The lowest level of charges 6 and 1 in a plane at R = 0.17, by local energies

In atomic units and in the 2D continuum, one electron has h = −∇²/2 − 6/r₁ − 1/r₂, with the two centres fixed 0.17 apart. Bound its lowest energy E.

Final and intermediate bounds are rounded outwards (lower ones down, upper ones up), with their coefficients and those of P rounded in the safe direction. Gaps come from the printed bounds.

1. The united atom. Giving the centres 6/7 and 1/7 of the kinetic energy makes h an average of two atoms of charge 7, whose lowest level here has n = 1/2: E ≥ −7²/(1/2) = −98.

2. Separation. Put ξ = (r₁ + r₂)/0.17, η = (r₂ − r₁)/0.17, x = (1 − η)/2 and ψ = (ξ + c)^σ·e^(βη − pξ)P(x), with σ = 1.19/(2p) − 1/2. Then hψ/ψ + 2p²/0.17² = (GP/P − f)/(2r₁r₂), where y = 1/(ξ + c),
f = σ[2pc + σ − 2(p(c² − 1) + c(σ − 1/2))y + (σ − 1)(c² − 1)y²] and GP = x(1 − x)(4(p² − β²)P + 4βP′ − P″) + (1 − 2x)((β − 0.85)P − (1/2)P′).
By Barta's inequality, P > 0 and GP ≥ P·max f prove that h is at least −2p²/R², with R the distance between the centres. P comes from the power series, and a polynomial is nonnegative on [0, 1] if its coefficients' running sums are.
At p = 1.072, σ = 1.19/2.144 − 1/2 ≈ 0.055037, and c = 1.16 gives f ≤ 0.1400 + 0.0161y − 0.0179y² ≤ 0.1437 for 0 < y ≤ 1/2.16.
With β = 0.7, P = 1 − 0.5874x + 0.2923x² has GP − 0.1437P = 0.00023538x + 0.0031767636x² + 0.7703466592x³ − 0.7707179328x⁴, with running sums 0, 0.00023538, 0.0034121436, 0.7737588028, 0.00304087.
So E ≥ −2·1.072²/0.17² ≥ −79.529.
At p = 1.0669, σ = 1.19/2.1338 − 1/2 ≈ 0.057691, and c = 1.16 gives f ≤ 0.14613 + 0.01666y − 0.01878y² ≤ 0.14983 for 0 < y ≤ 1/2.16.
With β = 0.6, P = 1 − 0.7997x + 0.4046x² − 0.0913x³ + 0.0405x⁴ has GP − 0.14983P = 0.00002 + 0.000066491x + 0.000238320732x² − 0.000226252508x³ + 0.088529385004x⁴ + 0.041756901592x⁵ − 0.12608064882x⁶, with running sums 0.00002, 0.000086491, 0.000324811732, 0.000098559224, 0.088627944228, 0.13038484582, 0.004304197.
So E ≥ −2·1.0669²/0.17² ≥ −78.774.
At p = 1.0662, σ = 1.19/2.1324 − 1/2 ≈ 0.058057, and c = 1.16 gives f ≤ 0.14698 + 0.01675y − 0.01889y² ≤ 0.15070 for 0 < y ≤ 1/2.16.
With β = 0.6, P = 1 − 0.8014x + 0.4011x² − 0.0941x³ + 0.0375x⁴ + 0.0016x⁵ + 0.0038x⁶ has GP − 0.15070P = 0.00019074x + 0.000185680336x² − 0.0001205936x³ + 0.000793092848x⁴ + 0.000807156416x⁵ + 0.060051381616x⁶ − 0.045984314528x⁷ − 0.011807093088x⁸, with running sums 0, 0.00019074, 0.000376420336, 0.000255826736, 0.001048919584, 0.001856076, 0.061907457616, 0.015923143088, 0.00411605.
So E ≥ −2·1.0662²/0.17² ≥ −78.671.

3. The reverse inequality. If GP ≤ fP everywhere, ψ is a trial state with energy at most −2p²/0.17². With c = 1.16, p = 1.0637 gives f ≥ 0.150032 + 0.017040y − 0.019300y² ≥ 0.15003.
With β = 0.6, P = 1 − 0.8x + 0.3953x² − 0.0952x³ + 0.0347x⁴ − 0.0001x⁵ + 0.0025x⁶ + 0.0004x⁷ has GP − 0.15003P = −0.00003 − 0.00004524x + 0.000012773x² − 0.001253636572x³ + 0.00092897122x⁴ − 0.001080581276x⁵ + 0.000563014552x⁶ − 0.000566852024x⁷ − 0.013000244596x⁸ − 0.001234332304x⁹, with running sums −0.00003, −0.00007524, −0.000062467, −0.001316103572, −0.000387132352, −0.001467713628, −0.000904699076, −0.0014715511, −0.014471795696, −0.015706128.
So E ≤ −2·1.0637²/0.17² ≤ −78.301.

Result: −78.671 ≤ E ≤ −78.301. Relative to the trial state's total binding, 78.301, the gaps are 25.2% (united atom), 1.6% (P of degree 2), 0.60% (P of degree 4) and 0.47% (P of degree 6). Numerical separation gives −78.625 (uncertified), 0.046 above the lower bound and 0.324 below the upper. At p = 1.0662, the best functions of ξ and η would have max f ≈ 0.150645 and min GP/P ≈ 0.151253 (uncertified), where the proof has 0.15070 for both.
With the centres' own energy 6/0.17, the total lies between −43.377 and −43.006, at least 28.623 above the separated limit −72.

Second case. One electron has h = −∇²/2 − 6/r₁ − 1/r₂, with the two centres fixed 0.25 apart.

1. The united atom. As in the last case.

2. Separation. Put ξ = (r₁ + r₂)/0.25, η = (r₂ − r₁)/0.25, x = (1 − η)/2 and ψ = (ξ + c)^σ·e^(βη − pξ)P(x), with σ = 1.75/(2p) − 1/2. Then hψ/ψ + 2p²/0.25² = (GP/P − f)/(2r₁r₂), where y = 1/(ξ + c),
f = σ[2pc + σ − 2(p(c² − 1) + c(σ − 1/2))y + (σ − 1)(c² − 1)y²] and GP = x(1 − x)(4(p² − β²)P + 4βP′ − P″) + (1 − 2x)((β − 1.25)P − (1/2)P′).
At p = 1.553, σ = 1.75/3.106 − 1/2 ≈ 0.063426, and c = 1.1 gives f ≤ 0.2208 + 0.0196y − 0.0124y² ≤ 0.2274 for 0 < y ≤ 1/2.1.
With β = 1.1, P = 1 − 0.755x + 0.438x² has GP − 0.2274P = 0.0001 + 0.001173x + 0.09989962x² + 2.012032548x³ − 2.105569368x⁴, with running sums 0.0001, 0.001273, 0.10117262, 2.113205168, 0.0076358.
So E ≥ −2·1.553²/0.25² ≥ −77.178.
At p = 1.5452, σ = 1.75/3.0904 − 1/2 ≈ 0.066270, and c = 1.12 gives f ≤ 0.23377 + 0.01229y − 0.01574y² ≤ 0.23617 for 0 < y ≤ 1/2.12.
With β = 1, P = 1 − 0.9724x + 0.5537x² − 0.1559x³ + 0.08x⁴ has GP − 0.23617P = 0.00003 + 0.000223868x − 0.000090857384x² − 0.000127923624x³ + 0.375270395264x⁴ + 0.069379972544x⁵ − 0.4440457728x⁶, with running sums 0.00003, 0.000253868, 0.000163010616, 0.000035086992, 0.375305482256, 0.4446854548, 0.000639682.
So E ≥ −2·1.5452²/0.25² ≥ −76.405.
At p = 1.5442, σ = 1.75/3.0884 − 1/2 ≈ 0.066636, and c = 1.12 gives f ≤ 0.23494 + 0.01234y − 0.01582y² ≤ 0.23735 for 0 < y ≤ 1/2.12.
With β = 1, P = 1 − 0.9747x + 0.5465x² − 0.1644x³ + 0.0681x⁴ + 0.0044x⁵ + 0.0129x⁶ has GP − 0.23735P = 0.000234605x − 0.000199066632x² + 0.000302328672x³ + 0.000494734296x⁴ + 0.0022405452x⁵ + 0.329128917528x⁶ − 0.25607517624x⁷ − 0.071442967824x⁸, with running sums 0, 0.000234605, 0.000035538368, 0.00033786704, 0.000832601336, 0.003073146536, 0.332202064064, 0.076126887824, 0.00468392.
So E ≥ −2·1.5442²/0.25² ≥ −76.306.

3. The reverse inequality. If GP ≤ fP everywhere, ψ is a trial state with energy at most −2p²/0.25². With c = 1.12, p = 1.5423 gives f ≥ 0.237157 + 0.012419y − 0.015977y² ≥ 0.23715.
With β = 1, P = 1 − 0.9743x + 0.5393x² − 0.1691x³ + 0.0596x⁴ − 0.0037x⁵ + 0.0052x⁶ + 0.0007x⁷ has GP − 0.23715P = −0.000012595x − 0.000605055988x² − 0.000736497624x³ − 0.000588112144x⁴ + 0.001127417492x⁵ + 0.000682691772x⁶ − 0.019559666276x⁷ − 0.04406640722x⁸ − 0.003860330012x⁹, with running sums 0, −0.000012595, −0.000617650988, −0.001354148612, −0.001942260756, −0.000814843264, −0.000132151492, −0.019691817768, −0.063758224988, −0.067618555.
So E ≤ −2·1.5423²/0.25² ≤ −76.118.

Result: −76.306 ≤ E ≤ −76.118. Relative to the trial state's total binding, 76.118, the gaps are 28.7% (united atom), 1.4% (P of degree 2), 0.38% (P of degree 4) and 0.25% (P of degree 6). Numerical separation gives −76.267 (uncertified). At p = 1.5442, the best functions of ξ and η would have max f ≈ 0.237274 and min GP/P ≈ 0.238058 (uncertified), where the proof has 0.23735 for both.
With the centres' own energy 6/0.25, the total lies between −52.306 and −52.118, at least 19.694 above the separated limit −72.